Casimir inequalities for the spin-1 Heisenberg chain of linked pentagons

Each cell n ∈ ℤ has spins aₙ, bₙ, cₙ, dₙ and fₙ of length 1 (ħ = 1), and

H = Σₙ [aₙ·bₙ + bₙ·dₙ + dₙ·fₙ + aₙ·cₙ + cₙ·fₙ + fₙ·aₙ₊₁].

Bound the ground-state energy per cell, e, in exact rationals by adding angular momenta.

Bounds and percentage ranges are rounded outwards (lower ends down, upper ends up), but a fraction's decimal after ≈ is rounded to the nearest. The gap and percentages come from the printed bounds.

Averaged over n, let x = ⟨aₙ·bₙ + dₙ·fₙ⟩/2, y = ⟨bₙ·dₙ⟩, z = ⟨aₙ·cₙ + cₙ·fₙ⟩/2 and u = ⟨fₙ·aₙ₊₁⟩, so that e = 2x + y + 2z + u. A block here is two groups of spins, with one coupling inside each and one between them. The pairs in a group of total length A add up to [A(A + 1) − Σs(s + 1)]/2, and groups of lengths A ≥ B have a scalar product in [−B(A + 1), AB]. A block's lowest level, averaged over its images under the lattice's symmetries, is a linear inequality on the means, and a linear program combines these.

Single bonds give x ≥ −2, y ≥ −2, z ≥ −2 and u ≥ −2, so e ≥ −4 − 2 − 4 − 2 = −12.

Blocks of three spins:
- b₁·(a₁ + d₁) ≥ −1×(2 + 1), so x + y ≥ −3 (the last optimum had −4).
- a₁·(b₁ + c₁) ≥ −1×(2 + 1), so x + z ≥ −3 (was −4).
- f₁·(c₁ + a₂) ≥ −1×(2 + 1), so z + u ≥ −3 (was −4).
Then e = (x + y) + (x + z) + (z + u) ≥ −3 − 3 − 3 = −9. An optimal point is x = −3/2, y = −3/2, z = −3/2, u = −3/2.

Blocks of up to four spins:
- f₁·(c₁ + d₁ + a₂) ≥ −1×(3 + 1), so x + z + u ≥ −4 (was −9/2).
- c₁·(a₁ + f₁) ≥ −1×(2 + 1), so z ≥ −3/2.
Then e = (x + y) + (x + z + u) + z ≥ −3 − 4 − 3/2 = −17/2 = −8.5. An optimal point is x = −1, y = −2, z = −3/2, u = −3/2. Such blocks of five or six gain nothing in x, y, z and u alone.

Bring in the uncoupled p = ⟨bₙ·cₙ + cₙ·dₙ⟩/2 and q = ⟨aₙ·dₙ + bₙ·fₙ⟩/2, which must cancel in the end:
- With a₁ + c₁ + d₁ of length 0, 1, 2 or 3, 2 b₁·(a₁ + c₁ + d₁) + a₁·c₁ + a₁·d₁ + c₁·d₁ is at least 0 − 3 = −3, −4 − 2 = −6, −6 + 0 = −6 or −8 + 3 = −5, so 2x + 2y + z + 3p + q ≥ −6.
- With b₁ + d₁ of length 0, 1 or 2, (a₁ + f₁)·(b₁ + d₁) + 3 b₁·d₁ is at least 0 − 6 = −6, −3 − 3 = −6 or −6 + 3 = −3, so 2x + 3y + 2q ≥ −6.
- With b₁ + c₁ of length 0, 1 or 2, 2 a₁·(b₁ + c₁) + b₁·c₁ is at least 0 − 2 = −2, −4 − 1 = −5 or −6 + 1 = −5, so 2x + 2z + p ≥ −5.
- With a₁ + c₁ of length 0, 1 or 2, −d₁·(a₁ + c₁) + a₁·c₁ is at least 0 − 2 = −2, −1 − 1 = −2 or −2 + 1 = −1, so z − p − q ≥ −2.
Then e = (1/6)(2x + 2y + z + 3p + q) + (2/9)(2x + 3y + 2q) + (x + z + u) + (1/9)(2x + 2z + p) + (11/18)(z − p − q) ≥ −1 − 4/3 − 4 − 5/9 − 11/9 = −73/9 ≈ −8.1111. An optimal point is x = −11/9, y = −14/9, z = −4/3, u = −13/9, p = 1/9, q = 5/9.

Bring in the uncoupled r = ⟨dₙ·aₙ₊₁ + fₙ·bₙ₊₁⟩/2 and t = ⟨cₙ·aₙ₊₁ + fₙ·cₙ₊₁⟩/2, which must cancel in the end:
- With c₁ + d₁ + a₂ of length 0, 1, 2 or 3, 3 f₁·(c₁ + d₁ + a₂) + c₁·d₁ + c₁·a₂ + d₁·a₂ is at least 0 − 3 = −3, −6 − 2 = −8, −9 + 0 = −9 or −12 + 3 = −9, so 3x + 3z + 3u + p + r + t ≥ −9.
- With c₁ + d₁ of length 0, 1 or 2, −2 a₂·(c₁ + d₁) + c₁·d₁ is at least 0 − 2 = −2, −2 − 1 = −3 or −4 + 1 = −3, so p − 2r − 2t ≥ −3.
Then e = (1/3)(2x + 3y + 2q) + (1/3)(3x + 3z + 3u + p + r + t) + (1/6)(2x + 2z + p) + (2/3)(z − p − q) + (1/6)(p − 2r − 2t) ≥ −2 − 3 − 5/6 − 4/3 − 1/2 = −23/3 ≈ −7.6667. An optimal point is x = −11/9, y = −14/9, z = −4/3, u = −1, p = 1/9, q = 5/9, r = 5/9, t = 1.

All two-group blocks of up to six among seven consecutive spins (ordered a₁, b₁, c₁, d₁, f₁, a₂, …), with 18 unknowns, stay at −23/3. The uncoupled p, q, r and t were picked with hindsight, by trying subsets of the means in this program's certificate.

From above, take products of blocks in which two groups at full length are coupled to their least total spin. The projection theorem gives the moments, and a bond between blocks has their product. Periods of 1 and 2 cells were searched.
- Single spins, repeated every cell: point a₁, c₁, d₁ up and b₁, f₁ down. Then x = −1, y = −1, z = (1 − 1)/2 = 0 and u = −1, so e ≤ −4.
- Pairs, repeated every two cells: couple b₁ with d₁ to a singlet, so that ⟨b₁·d₁⟩ = −2; likewise b₂ with d₂; point a₁, f₁, c₂ up and c₁, a₂, f₂ down. Then x = 0, y = −2, z = −1 and u = −1, so e ≤ −5.
- Up to five spins, repeated every two cells: couple b₁ with d₁ to a singlet, so that ⟨b₁·d₁⟩ = −2; likewise b₂ with d₂; couple f₁ + c₂ (spin 2) with a₂ to total spin 1, pointing down, so that, for example, ⟨f₁·a₂⟩ = −3/2, ⟨fᶻ₁⟩ = −3/4 and ⟨aᶻ₂⟩ = 1/2; likewise f₂ + c₃ with a₃, pointing up. Then x = 0, y = −2, z = (−2×3/2 − 2×9/16)/4 = −33/32 and u = −3/2, so e ≤ −89/16 = −5.5625.

Numerically, locally translation-invariant density matrices on 7 spins certify e ≥ −7.152 (0.3 s for the best cluster tried), and a matrix-product state of bond dimension 32 certifies e ≤ −7.099 (1 s). The gap between the rational bounds −23/3 and −89/16 is 2.104, about 30% of |e| ≈ 7.099. By the numerical bounds, the rational lower bound's own error is 24 to 27% of that gap.

The matrix-product state has x = −1.1893, y = −1.3141, z = −1.1879, u = −1.0305, p = 0.2990, q = 0.3113, r = 0.6004 and t = 0.6052 (uncertified). Its excess over −23/3 is the sum of each inequality's slack times its multiplier:

inequality | slack | multiplier | product
2x + 3y + 2q ≥ −6 | 0.3017 | 1/3 | 0.1006
3x + 3z + 3u + p + r + t ≥ −9 | 0.2815 | 1/3 | 0.0938
2x + 2z + p ≥ −5 | 0.5446 | 1/6 | 0.0908
z − p − q ≥ −2 | 0.2018 | 2/3 | 0.1345
p − 2r − 2t ≥ −3 | 0.8878 | 1/6 | 0.1480

These products, from the rounded means, add up to 0.5677.

With coupling J on the u bonds, e = 2x + y + 2z + Ju. Leaving out the uncoupled pairs, the inequalities above give:

J | optimal x, y, z, u | e ≥
0 to 1 | −3/2, −3/2, −3/2, −1 | −15/2 − J
1 to 2 | −1, −2, −3/2, −3/2 | −7 − (3/2)J
2 to 4 | −1, −2, −1, −2 | −6 − 2J